The 5pπ level of ClH¹⁷⁺ at R = 2 bohr

An electron in ℝ³ has H = −½Δ − 17/r_A − 1/r_B in atomic units, with A and B fixed 2 apart. In ξ = (r_A+r_B)/2 and η = (r_B−r_A)/2, 5pπ has axial angular momentum m = 1, 3 nodes in ξ and no node in η. We enclose the 5pπ eigenvalue E.

Bounds are rounded outwards (lower ones down, upper ones up). Gaps and percentages come from the printed numbers, unless stated otherwise.

At R = 0 the level is the 5p state of charge 18, at −162/25. At large R, 5pπ becomes A's n = 5 parabolic state with n₁ = 3, n₂ = 0, at −289/50.

With E = −(1/2)p², 2r_Ar_B(H−E) splits into
X = −∂(ξ²−1)∂ + 1/(ξ²−1) + p²(ξ²−1) − 36ξ on ξ > 1 and Y = −∂(1−η²)∂ + 1/(1−η²) + p²(1−η²) − 32η on |η| < 1.
Let α be X's fourth eigenvalue, and β Y's lowest. Both grow with p, and they cancel at the p of 5pπ. So any p and λ with α ≥ λ ≥ −β prove E ≥ −(1/2)p², and the reverse inequalities prove the reverse.

For a lower bound take p = 3.5 and λ = 12.3, and put ν = 36/2p = 36/7 and x = 7(ξ−1). Expand in Laguerre functions, f = √x e^(−x/2) Σ cₖLₖ⁽¹⁾(x), whose squared norms go as the binomials C(k+1,1). X is the diagonal 14(k+1) − ν(ν−1) − 36, plus D†D with D = x d/dx + x/2 − 29/7, minus 3.5/(x+14). D†D is a sum of squares that link neighbouring k. The last term is −1/4 plus more squares, since f²x/(x+14) is the minimum of (f−d)² + xd²/14 over a second series d with coefficients dₖ. Dropping the squares that reach k ≥ 5 can only lower X − 12.3. It leaves a diagonal tail ≥ 14.1 and this form, exact in the proof and rounded here:
−55.86c₀² − 83.71c₁² − 83.57c₂² − 55.42c₃² + 0.7194c₄² + (3.643c₀ + 2c₁)² + 2(2.643c₁ + 3c₂)² + 3(1.643c₂ + 4c₃)² + 4(0.6429c₃ + 5c₄)² + 0.25(c₀ − d₀)² + 0.5(c₁ − d₁)² + 0.75(c₂ − d₂)² + (c₃ − d₃)² + 1.25(c₄ − d₄)² + 0.03571(d₀ − d₁)² + 0.1071(d₁ − d₂)² + 0.2143(d₂ − d₃)² + 0.3571(d₃ − d₄)².
Gaussian elimination, here and below on the exact form, gives the pivots 0.286 (d₀), −42.6 (c₀), 0.638 (d₁), −64.4 (c₁), 1.05 (d₂), −53.4 (c₂), 1.53 (d₃), 1.78 (c₃), 1.49 (d₄), 8.75 (c₄). Each negative one counts an eigenvalue under λ, and with 3 negative pivots, α ≥ 12.3.

On series Σ (2l+1)uₗPₗ⁽¹⁾(η) of associated Legendre functions, Y + 12.3 has the form Σ C(l+1,2)[(2l+1)(l²+l−19.7)uₗ² + 32(l+2)(uₗ−uₗ₊₁)² + 12.25(l+2)(l+3)(uₗ−uₗ₊₂)²/(2l+3)]. Dropping the squares that reach l ≥ 7 leaves a tail ≥ 36.3 and this symmetric 6×6 band matrix:
l | diagonal | to l+1 | to l+2 | pivot
1 | 72.3 | −96 | −29.4 | 72.3
2 | 379.5 | −384 | −105 | 252
3 | 1295 | −960 | −245 | 573
4 | 3480 | −1920 | −467.7 | 1183
5 | 7225 | −3360 | – | 2226
6 | 9916 | – | – | 1380
With no negative pivot, β ≥ −12.3 and E ≥ −(1/2)(3.5)² ≥ −6.13.

For an upper bound keep every square, but set the coefficients with k ≥ 5 or l ≥ 7 to zero, which can only raise α and β. At p = 3.47, λ = 11.8 and ν = 1800/347, X − 11.8 gives
−55.89c₀² − 84.02c₁² − 84.39c₂² − 57.00c₃² − 1.855c₄² + (3.687c₀ + 2c₁)² + 2(2.687c₁ + 3c₂)² + 3(1.687c₂ + 4c₃)² + 4(0.6873c₃ + 5c₄)² + 5(−0.3127c₄)² + 0.25(c₀ − d₀)² + 0.5(c₁ − d₁)² + 0.75(c₂ − d₂)² + (c₃ − d₃)² + 1.25(c₄ − d₄)² + 0.03602(d₀ − d₁)² + 0.1081(d₁ − d₂)² + 0.2161(d₂ − d₃)² + 0.3602(d₃ − d₄)² + 0.5403d₄²,
with pivots 0.286 (d₀), −42.3 (c₀), 0.640 (d₁), −64.2 (c₁), 1.06 (d₂), −53.6 (c₂), 1.53 (d₃), 0.800 (c₃), 1.99 (d₄), −141 (c₄), so α < 11.8. Y + 11.8 gives Σ C(l+1,2)[(2l+1)(l²+l−20.2)uₗ² + 32(l+2)(uₗ−uₗ₊₁)² + 12.0409(l+2)(l+3)(uₗ−uₗ₊₂)²/(2l+3)], which is about −106 at (u₁, u₂, u₃, u₄, u₅, u₆) = (38, 25, 13, 6, 2, 1). So β < −11.8 and E < −6.02.

Keeping N Laguerre and L Legendre terms, and tuning p, gives these bounds on E. The spreads are the distances between the two bounds on α, and on β, at the true p.
N | L | α spread | β spread | lower | upper | gap/(−E) | time
0 | 0 | – | – | −11.5 | none | – | 9 ms
5 | 2 | 0.002 | 25 | −8.37 | −5.02 | 55% | 10 ms
5 | 4 | 0.002 | 7 | −6.86 | −5.94 | 15% | 8 ms
5 | 6 | 0.002 | 0.3 | −6.110 | −6.068 | 0.69% | 9 ms
5 | 8 | 0.002 | 0.004 | −6.07326 | −6.07252 | 0.012% | 9 ms
6 | 10 | 6×10⁻⁵ | 1×10⁻⁵ | −6.0727403 | −6.0727307 | 0.00016% | 10 ms
8 | 12 | 2×10⁻⁷ | 3×10⁻⁸ | −6.072734809 | −6.072734786 | 3.8×10⁻⁷% | 10 ms
The first row, with no squares, solves 16p + 18/p − 324/p² = 66.25. With long cuts but one whole group of squares omitted, the bound is −7.80 without D†D (28% too low), −7.22 without 32(1−η) (19% too low), −6.72 without p²(1−η²) (11% too low) and −6.0813 without the differences of the dₖ (0.14% too low).

Uncertified, the eigenfunctions of X and Y for 5pπ have ⟨ξ⟩ = 1.991, ⟨ξ²⟩ = 4.716, ⟨η⟩ = 0.798 and ⟨η²⟩ = 0.657. So ⟨1/r_A⟩ = (1.991 + 0.798)/(4.716 − 0.657) = 0.687, ⟨1/r_B⟩ = (1.991 − 0.798)/(4.716 − 0.657) = 0.294. Their unrounded values give ⟨−½Δ⟩ = 5.90 and, by the virial theorem, dE/dR = 0.085.

Changing the number of ξ nodes from 3, cuts that reach a gap of 0.01% before rounding give:
level | ξ, η nodes | p | N | L | E
2pπ | 0, 0 | 8.6 | 2 | 12 | [−36.624, −36.622]
3pπ | 1, 0 | 5.7 | 3 | 10 | [−16.490, −16.489]
4pπ | 2, 0 | 4.3 | 4 | 9 | [−9.3911, −9.3904]
5pπ | 3, 0 | 3.5 | 5 | 9 | [−6.0729, −6.0725]
6pπ | 4, 0 | 2.9 | 6 | 8 | [−4.2527, −4.2523]
Written as −324/(2(n−δ)²), their midpoints have the quantum defects δ ≈ −0.103, −0.134, −0.153, −0.165 and −0.172.